Proving the ground-state spin of a seven-site cluster with 11 bonds as a hopping varies

The seven sites have one orbital each, and the 11 bonds are 1–2–3–4–5–6, 1–3, 1–5, 1–7, 2–5, 2–7 and 3–7. The Hamiltonian is H = −t Σ hᵢⱼ + U Σ nᵢ↑nᵢ↓, where hᵢⱼ = Σσ (c†ᵢσ cⱼσ + h.c.) hops along a bond. Here t = 1 and U = 6, so energies are in units of t.

Let H(λ) be this Hamiltonian with the hopping on 3–4 multiplied by λ. E(S) is the finite model's lowest energy with eight electrons and total spin S. Which spin is lowest at each point of 0.2 ≤ λ ≤ 0.8?

Lower bounds are rounded down, intervals where the spin is proved are rounded inwards, and those that contain a crossing outwards. Percentages come from the printed intervals.

Values on a grid prove nothing in between, but each E is a minimum of functions linear in λ, and so is concave. It therefore lies above the chord through any two lower bounds, between their points, and below the straight line ⟨H(λ)⟩ of any one trial state, whose slope is that state's hopping energy on the scaled bonds per unit λ. The lower bounds below come from verified Cholesky factorizations (the numbers of multiplets are 588 for S = 1 and 140 for S = 2; 0.5 s in all), and the lines from the lowest state at each point, rounded upwards.

λ | E(1) ≥ | line above E(1) | E(2) ≥ | line above E(2) | other spins ≥
0.2 | 1.5804 | 1.5945 − 0.0699λ | 1.4732 | 1.4702 + 0.0158λ | 1.7055
0.5 | 1.4900 | 1.7849 − 0.5896λ | 1.4687 | 1.492 − 0.0464λ | 1.6237
0.535 | 1.4683 | 1.8161 − 0.6499λ | 1.4669 | 1.4959 − 0.0539λ | 1.6028
0.8 | 1.2518 | 2.0108 − 0.9485λ | 1.4447 | 1.5368 − 0.1149λ | 1.3971

The lines above E(2) from λ = 0.2 and 0.5 meet at λ ≈ 0.35048, at a height of 1.4757. The nearest rival chord, under E(1), is at 1.5351 there and clears both ends too, so S = 2 on that whole interval. The points were chosen one at a time, each near the middle of a long stretch that was still open. Using every interval's chords and the lines from its two ends, they decide this much:

point added | proved | share of the range left open
0.2 and 0.8 | S = 2 on (0.2, 0.389); S = 1 on (0.587, 0.8) | 33%
0.5 | S = 2 on (0.2, 0.528); S = 1 on (0.542, 0.8) | 2.3%
0.535 | S = 2 on (0.2, 0.5366); S = 1 on (0.5377, 0.8) | 0.18%

The quintet and the triplet cross somewhere in 0.5366 ≤ λ ≤ 0.5377. At λ = 0.535 their lines' slopes are −0.0539 and −0.6499, so raising λ favours the triplet.